Bottom of the lowest band, from local energies, in a simple cubic lattice with space group Pm3̄

A particle in the infinite continuum has H = −∇² + V, where

V = −1.5 C₁ + 0.4 C₂
C₁ = cos x + cos y + cos z
C₂ = cos(2x + z) + cos(2x − z) + cyclic

Lengths are in units of a/2π and energies of (2πħ/a)²/2m, for a cube of side a. Reciprocal vectors G = (h, j, l) have integer entries, and |G|² = h² + j² + l². Bound the least energy E₀, which is measured from V's mean. “+ cyclic” adds the two images, under x → y → z → x, of all the terms before it in its sum.

Bounds are rounded outwards (lower ones down, upper ones up). Percentages come from the printed numbers.

Term by term V ≥ −(1.5×3 + 0.4×6) = −6.9, and subdividing the cell proves V ≥ v = −3.24. To improve on E₀ ≥ −3.24, write H = (∇ + ∇S)†·(∇ + ∇S) + ε, with S real and periodic. Here ε = V + ∇²S − |∇S|² is the local energy of exp(−S). The first term is nonnegative and annihilates exp(−S), so min ε ≤ E₀ ≤ max ε (Barta).

Build S from C₁ and C₂. Each symmetrized wave C below has −∇²C = tC, so its coefficient in ∇Cᵢ·∇Cⱼ is that in CᵢCⱼ times (tᵢ + tⱼ − t)/2.

wave | t | size at most
C₁ | 1 | 3
C₂ | 5 | 6
C₃ = cos(x + y) + cos(x − y) + cyclic | 2 | 6
C₄ = cos 2x + cos 2y + cos 2z | 4 | 3
C₅ = cos 2x cos y cos z + cyclic | 6 | 3
C₆ = cos(2x + 2y) + cos(2x − 2y) + cyclic | 8 | 6
C₇ = cos(3x + z) + cos(3x − z) + cyclic | 10 | 6
C₈ = cos 3x cos 2y cos z + cyclic | 14 | 3
C₉ = cos 4x + cos 4y + cos 4z | 16 | 3
C₁₀ = cos(4x + 2z) + cos(4x − 2z) + cyclic | 20 | 6

C₁² = 3/2 + C₃ + (1/2) C₄, so |∇C₁|² = 3/2 − (1/2) C₄
C₁C₂ = (1/2) C₃ + C₄ + 2 C₅ + (1/2) C₆ + (1/2) C₇, so ∇C₁·∇C₂ = C₃ + C₄ − (1/2) C₆ − C₇
C₂² = 3 + C₄ + 4 C₅ + 4 C₈ + C₉ + (1/2) C₁₀, so |∇C₂|² = 15 + 3 C₄ + 8 C₅ − 8 C₈ − 3 C₉ − (5/2) C₁₀

For S = s₁C₁ + s₂C₂, ε has mean −1.5 s₁² − 15 s₂², and its terms include C₁ times −1.5 − s₁ and C₂ times 0.4 − 5 s₂.

The coefficients −1.5 and 0.08 would make ∇²S cancel V. Tuned for a term-by-term estimate, S = −0.093 C₁ + 0.08 C₂ gives
ε = −0.1089735 − 1.407 C₁ + 0.01488 C₃ + 0.0000045 C₄ − 0.0512 C₅ − 0.00744 C₆ − 0.01488 C₇ + 0.0512 C₈ + 0.0192 C₉ + 0.016 C₁₀.
The waves add up to at most 4.906 in size, so E₀ ≥ −5.02, which is no better than v.

Tuned for the true minimum, S = −0.58 C₁ + 0.059 C₂ gives
ε = −0.556815 − 0.92 C₁ + 0.105 C₂ + 0.06844 C₃ + 0.226197 C₄ − 0.027848 C₅ − 0.03422 C₆ − 0.06844 C₇ + 0.027848 C₈ + 0.010443 C₉ + 0.0087025 C₁₀.
At (0, 0, 0), ε ≈ −2.13, and subdivision proves −2.15 ≤ ε ≤ 2.2 everywhere.

Since min ε is concave in S, it can be maximized numerically, and then proved by subdivision. The listed waves join S in order of their terms' sizes in the last ε above. The shortfall is measured from the upper end of −1.8584 ≤ E₀ ≤ −1.8583, which Ritz's method and a Schur complement give in 693 fully symmetric functions (the ground state is positive, so it has that symmetry).

waves in S | rounded coefficients of C₁, C₂ | E₀ ≥ | relative shortfall | time
C₁ and C₂ | −0.59, 0.060 | −2.15 | 16% | 0.7 s
+ C₃, C₄ | −0.82, 0.045 | −2.04 | 9.8% | 2.3 s
+ C₅, C₆, C₇ | −0.79, 0.062 | −1.97 | 6.0% | 0.6 s
+ C₈, C₉, C₁₀ | −0.83, 0.069 | −1.931 | 3.9% | 0.6 s
+ 10 more from the previous row's ε | −1.00, 0.056 | −1.877 | 1.0% | 1.1 s

The dual of the first row minimizes the energy over densities subject only to the uncertainty relation ⟨−∇²⟩ ≥ (1/4) ⟨C₁⟩²/⟨3/2 − (1/2) C₄⟩ and those for other mixtures of C₁ and C₂. These means are uncertified:

mean of | relaxed density | ground state
C₁ | 1.8 | 1.8
C₂ | 0.25 | 0.28
−∇² | 0.50 | 0.72

Second-order perturbation theory gives −1.5²×(3/2)/1 − 0.4²×3/5 ≈ −3.471, which is provably too low, by about 87% of |E₀|.